Squares of differential operators for a position-dependent mass

(a) On the line, with p = −i d/dx, let H = (1/2)px²p + p² + (1/2)x⁴ − 4x². Enclose E₀, the infimum of ⟨H⟩.
(b) As in (a), with H = 2px²p + p² + (1/2)x⁴ − 4x².
(c) As in (a), with H = 6px²p + p² + (1/2)x⁴ − 4x².

Bounds are rounded outwards (lower ones down, upper ones up). Gaps and percentages come from the rounded numbers as printed.

(a) H is real, so take ψ real. Products are reduced by parts: ∫fψψ′ = −½∫f′ψ².

The squares
  (1/2)‖x²ψ − 4ψ‖² = ⟨(1/2)x⁴ − 4x² + 8⟩
  (1/2)‖xψ′‖² = ⟨(1/2)px²p⟩
  ‖ψ′‖² = ⟨p²⟩
add up to ⟨H + 8⟩, so E₀ ≥ −8.

Mixing xψ′ into the squares does better:
  (1/2)‖x²ψ + xψ′ − (38/15)ψ‖² = ⟨(1/2)px²p + (1/2)x⁴ − (121/30)x² + 1007/225⟩
  ‖ψ′ + (1/6)xψ‖² = ⟨p² + (1/36)x² − 1/6⟩
  (1/180)‖xψ‖² = ⟨(1/180)x²⟩
These add up to ⟨H + 1939/450⟩, so E₀ ≥ −1939/450 > −4.31.

The state e^(−x²/4) has ⟨px²p⟩ = 3/4, ⟨p²⟩ = 1/4, ⟨x⁴⟩ = 3 and ⟨x²⟩ = 1, so E₀ ≤ 3/8 + 1/4 + 3/2 − 4 = −15/8 < −1.87.

The state (1 + 3x²)e^(−3x²/8) has ⟨px²p⟩ = 147/68, ⟨p²⟩ = 75/136, ⟨x⁴⟩ = 644/51 and ⟨x²⟩ = 146/51, so E₀ ≤ 147/136 + 75/136 + 322/51 − 584/51 = −715/204 < −3.50.

So −4.31 ≤ E₀ ≤ −3.50, a gap of 19% of the height above the least value of H's Weyl symbol (4.19). Numerically (uncertified) E₀ ≈ −3.559. On the same scale the lower bounds −8.00 and −4.31 miss it by 106% and 18%, and the upper bounds −1.87 and −3.50 by 40% and 1.4%.

(b) The squares
  (1/2)‖x²ψ − 4ψ‖² = ⟨(1/2)x⁴ − 4x² + 8⟩
  2‖xψ′‖² = ⟨2px²p⟩
  ‖ψ′‖² = ⟨p²⟩
add up to ⟨H + 8⟩, so E₀ ≥ −8.

Mixing xψ′ into the squares does better:
  (1/2)‖x²ψ + 2xψ′ − ψ‖² = ⟨2px²p + (1/2)x⁴ − 4x² + 3/2⟩
  ‖ψ′‖² = ⟨p²⟩
These add up to ⟨H + 3/2⟩, so E₀ ≥ −3/2 = −1.5.

The state e^(−x²/6) has ⟨px²p⟩ = 3/4, ⟨p²⟩ = 1/6, ⟨x⁴⟩ = 27/4 and ⟨x²⟩ = 3/2, so E₀ ≤ 3/2 + 1/6 + 27/8 − 6 = −23/24 < −0.95.

The state (1 + x²/3)e^(−x²/3) has ⟨px²p⟩ = 35/36, ⟨p²⟩ = 5/27, ⟨x⁴⟩ = 91/16 and ⟨x²⟩ = 55/36, so E₀ ≤ 35/18 + 5/27 + 91/32 − 55/9 = −983/864 < −1.13.

So −1.50 ≤ E₀ ≤ −1.13, a gap of 6.4% of the height above the least value of H's Weyl symbol (5.78). Numerically (uncertified) E₀ ≈ −1.217. On the same scale the lower bounds −8.00 and −1.50 miss it by 117% and 4.9%, and the upper bounds −0.95 and −1.13 by 4.6% and 1.5%.

(c) The squares
  (1/2)‖x²ψ − 4ψ‖² = ⟨(1/2)x⁴ − 4x² + 8⟩
  6‖xψ′‖² = ⟨6px²p⟩
  ‖ψ′‖² = ⟨p²⟩
add up to ⟨H + 8⟩, so E₀ ≥ −8.

Mixing xψ′ into the squares does better:
  (1/2)‖x²ψ + (10/3)xψ′ + (2/3)ψ‖² = ⟨(50/9)px²p + (1/2)x⁴ − (13/3)x² − 8/9⟩
  (4/9)‖xψ′ + (1/2)ψ‖² = ⟨(4/9)px²p − 1/9⟩
  ‖ψ′ + (1/2)xψ‖² = ⟨p² + (1/4)x² − 1/2⟩
  (1/12)‖xψ‖² = ⟨(1/12)x²⟩
These add up to ⟨H − 3/2⟩, so E₀ ≥ 3/2 = 1.5.

The state e^(−x²/6) has ⟨px²p⟩ = 3/4, ⟨p²⟩ = 1/6, ⟨x⁴⟩ = 27/4 and ⟨x²⟩ = 3/2, so E₀ ≤ 9/2 + 1/6 + 27/8 − 6 = 49/24 < 2.05.

So 1.50 ≤ E₀ ≤ 2.05, a gap of 8.0% of the height above the least value of H's Weyl symbol (6.85). Numerically (uncertified) E₀ ≈ 1.850. On the same scale the lower bounds −8.00 and 1.50 miss it by 144% and 5.1%, and the upper by 2.9%.